A lower bound worked in full for NCN⁻ with N1–C–N2 at 135°, (3e, 3o)

The model geometry is linear, with these bond lengths in Å: each C–N 1.23. From there the angle N1–C–N2 is set to 135°. H is the Coulomb Hamiltonian of 3 electrons in the 3 natural orbitals of a ²A₂ CASSCF/cc-pVDZ solution, with 9 inner orbitals (5 a₁, 4 b₂) kept full.

Orbitals (C2v labels; main atomic weights):
1 (b₁): π(C–N); C 2p 51%, N 2p 49%
2 (a₂): nonbonding π; N 2p 99%
3 (b₁): π*(C–N); N 2p 51%, C 2p 49%

With E_pq = Σ_σ a†_pσ a_qσ, and leaving out the constant energy of the nuclei and inner orbitals, H = Σ h_pq E_pq + ½ Σ (pq|rs)(E_pq E_rs − δ_qr E_ps). The integrals below, rounded to whole millihartrees (mEh), define this finite model, whose lower bounds say nothing about the continuum. Those not related to them by permutation symmetry are zero.
h₁₁ = −1034, h₂₂ = −797, h₃₃ = −547, h₁₃ = −45
(11|11) = 445, (22|22) = 449, (33|33) = 474, (11|22) = 405, (11|33) = 450, (22|33) = 423
(12|12) = 126, (13|13) = 96, (23|23) = 125
(11|13) = 37, (12|23) = −118, (13|22) = −52, (13|33) = 27

Enclose its lowest doublet energy E by a trial state and a certificate short enough to check.

Energy bounds are rounded outwards (lower ones down, upper ones up), and floors on eigenvalues and the certificate's constant are rounded down. Gaps come from the printed energies.

The determinant Φ with occupations |210⟩ has E₀ = 2h₁₁ + h₂₂ + (11|11) + 2(11|22) − (12|12) = −1736. These orthogonal functions have its spin:
E₃₂E₂₁Φ, with squared norm 2 and coupling to Φ h₁₃ + (11|13) + (12|23) + (13|22) = −178
E₃₁²Φ/2, with coupling to Φ (13|13) = 96, lies −2h₁₁ + 2h₃₃ − (11|11) + (33|33) − 2(11|22) + 2(22|33) + (12|12) − (23|23) = 1040 above it
On Φ and these, H − E₀ has the lower triangle [0; −178, 1300; 96, 166, 1040]. The coefficients 1, 0.14, −0.11 give E ≤ −1736 − 38.0088/1.0513 ≤ −1772.15. Full CI, which is numerically exact, gives E ≤ −1780.336, so the correlation energy E₀ − E is 44.336 mEh.

On 3 electrons, H is a sum over pairs of K = (h + h′)/2 + v, where h and h′ act on the pair's two electrons and v is their repulsion. A doublet has on average 1.5 singlet and 1.5 triplet pairs. Each costs at least K's lowest eigenvalue for its spin (the D condition). The normalized pair 11 has 2×(−1034)/2 + 445 = −589.0, and 12 has (−1034 − 797)/2 + 405 ± 126. Here are K's blocks, as rounded lower triangles, each with a floor on its eigenvalues that was proved by exact elimination.
Singlet 11, 13, 22, 33: [−589.0; 20.5, −244.5; 126.0, −166.9, −348.0; 96.0, 6.4, 125.0, −73.0] ≥ −663.7
Singlet 12, 23: [−384.5; −192.5, −124.0] ≥ −486.7
Triplet 12, 23: [−636.5; −43.5, −374.0] ≥ −643.6
Triplet 13: −436.5
So E ≥ −1.5×663.7 − 1.5×643.6 ≥ −1961.0, a gap of 407% of the correlation energy.

Holes give the Q condition. The full shell has the Fock elements F₁₁ = −1034 + 445 + 2×405 − 126 + 2×450 − 96 = 899, F₂₂ = −797 + 449 + 2×405 − 126 + 2×423 − 125 = 1057, F₃₃ = −547 + 474 + 2×450 − 96 + 2×423 − 125 = 1452 and F₁₃ = 33, and the energy tr(h + F) = 1030. Its 3 holes have −F for h and the same repulsion, and form 1.5 singlet and 1.5 triplet pairs.
Singlet 11, 13, 22, 33: [−454.0; 29.0, −629.5; 126.0, −166.9, −608.0; 96.0, 14.8, 125.0, −978.0] ≥ −1030.9
Singlet 12, 23: [−447.0; −186.5, −706.5] ≥ −804.0
Triplet 12, 23: [−699.0; −49.5, −956.5] ≥ −965.7
Triplet 13: −821.5
So E ≥ 1030 − 1.5×1030.9 − 1.5×965.7 = −1964.9, a gap of 416%.

Subtracting squares first does better. Let γ_pq = ⟨E_pq⟩ and Γ_pq,rs = Σ_στ ⟨a†_pσ a†_qτ a_sτ a_rσ⟩ = Γ_qp,sr = Γ_rs,pq in a real state, so that ⟨H⟩ = Σ h_pq γ_pq + ½ Σ (pr|qs) Γ_pq,rs. ‖B‖² is ⟨B†B⟩ summed over any spin components, P†_pq = a†_p↑a†_q↓ + a†_q↑a†_p↓ (one term if p = q), and σ_pq = a†_p σ a_q with Pauli's matrices.
s₁ = ‖P†₁₂ − 0.28P†₂₃‖² = 2.1568 − γ₁₁ − 1.0784γ₂₂ − 0.0784γ₃₃ + 0.56γ₁₃ + Γ₁₂,₁₂ + Γ₁₂,₂₁ + 0.0784Γ₂₃,₂₃ + 0.0784Γ₂₃,₃₂ − 0.56Γ₁₂,₂₃ − 0.56Γ₁₂,₃₂
s₂ = ‖P†₁₁ + 0.9P†₂₂ + 0.14P†₃₃‖² = 1.8296 − γ₁₁ − 0.81γ₂₂ − 0.0196γ₃₃ + 0.5Γ₁₁,₁₁ + 0.405Γ₂₂,₂₂ + 0.0098Γ₃₃,₃₃ + 0.9Γ₁₁,₂₂ + 0.14Γ₁₁,₃₃ + 0.126Γ₂₂,₃₃
s₃ = ‖σ₁₃ + 0.16σ₂₂ − 0.13σ₃₁ + 0.11σ₁₁‖² = 0.087γ₁₁ + 0.0768γ₂₂ + 3γ₃₃ + 0.66γ₁₃ − 0.0363Γ₁₁,₁₁ − 0.0352Γ₁₂,₁₂ − 0.0704Γ₁₂,₂₁ − 2.0338Γ₁₃,₁₃ − 1.0169Γ₁₃,₃₁ − 0.0768Γ₂₂,₂₂ − 0.5742Γ₁₁,₁₃ + 0.78Γ₁₁,₃₃ − 0.5568Γ₁₂,₂₃ − 0.2784Γ₁₂,₃₂
s₄ = ‖P†₂₂ − 0.88P†₁₁ − 0.13P†₃₃‖² = 1.7913 − 0.7744γ₁₁ − γ₂₂ − 0.0169γ₃₃ + 0.3872Γ₁₁,₁₁ + 0.5Γ₂₂,₂₂ + 0.00845Γ₃₃,₃₃ − 0.88Γ₁₁,₂₂ + 0.1144Γ₁₁,₃₃ − 0.13Γ₂₂,₃₃

In ⟨H⟩ − 185.8s₁ − 162.3s₂ − 57.4s₃ − 39.6s₄, these coefficients change:
constant: −2.1568×185.8 − 1.8296×162.3 − 1.7913×39.6 ≥ −768.62
γ₁₁: −1034 + 185.8 + 162.3 − 0.087×57.4 + 0.7744×39.6 ≈ −660.23
γ₂₂: −797 + 1.0784×185.8 + 0.81×162.3 − 0.0768×57.4 + 39.6 ≈ −429.98
γ₃₃: −547 + 0.0784×185.8 + 0.0196×162.3 − 3×57.4 + 0.0169×39.6 ≈ −700.78
γ₁₃: −90 − 0.56×185.8 − 0.66×57.4 ≈ −231.93
Γ₁₁,₁₁: 222.5 − 0.5×162.3 + 0.0363×57.4 − 0.3872×39.6 ≈ 128.1
Γ₁₂,₁₂: 405 − 185.8 + 0.0352×57.4 ≈ 221.22
Γ₁₂,₂₁: 126 − 185.8 + 0.0704×57.4 ≈ −55.76
Γ₁₃,₁₃: 450 + 2.0338×57.4 ≈ 566.74
Γ₁₃,₃₁: 96 + 1.0169×57.4 ≈ 154.37
Γ₂₂,₂₂: 224.5 − 0.405×162.3 + 0.0768×57.4 − 0.5×39.6 ≈ 143.38
Γ₂₃,₂₃: 423 − 0.0784×185.8 ≈ 408.43
Γ₂₃,₃₂: 125 − 0.0784×185.8 ≈ 110.43
Γ₃₃,₃₃: 237 − 0.0098×162.3 − 0.00845×39.6 ≈ 235.07
Γ₁₁,₁₃: 74 + 0.5742×57.4 ≈ 106.96
Γ₁₁,₂₂: 126 − 0.9×162.3 + 0.88×39.6 ≈ 14.78
Γ₁₁,₃₃: 96 − 0.14×162.3 − 0.78×57.4 − 0.1144×39.6 ≈ 23.98
Γ₁₂,₂₃: −236 + 0.56×185.8 + 0.5568×57.4 ≈ −99.99
Γ₁₂,₃₂: −104 + 0.56×185.8 + 0.2784×57.4 ≈ 16.03
Γ₂₂,₃₃: 125 − 0.126×162.3 + 0.13×39.6 ≈ 109.7
Sharing each, unrounded, among its equal moments gives new integrals, and a new K.
Singlet 11, 13, 22, 33: [−404.03; −6.37, 40.60; 14.78, −166.88, −143.22; 23.98, −43.82, 109.70, −230.63] ≥ −407.29
Singlet 12, 23: [−379.64; −99.96, −46.51] ≥ −407.34
Triplet 12, 23: [−268.12; −0.03, −267.38] ≥ −268.13
Triplet 13: at least −268.14
So E ≥ −768.62 − 1.5×407.34 − 1.5×268.14 = −1781.84, a gap of 3.4%, and with the short trial state −1781.84 ≤ E ≤ −1772.15.

What each square buys, with the weights optimized afresh each time:
square | E ≥ with those up to it | E ≥ with all but it
s₁ | −1840.4 | −1923.3
s₂ | −1790.8 | −1840.4
s₃ | −1785.3 | −1786.7
s₄ | −1781.8 | −1785.3

A semidefinite program over all squares of aa, a†a† and a†a (DQG) certifies −1781.656 (a gap of 3.0%, in 0.04 s). Adding T1 and T2′, the sums of two squares of cubic operators whose three-electron terms cancel, gives −1780.337 (exact but for rounding).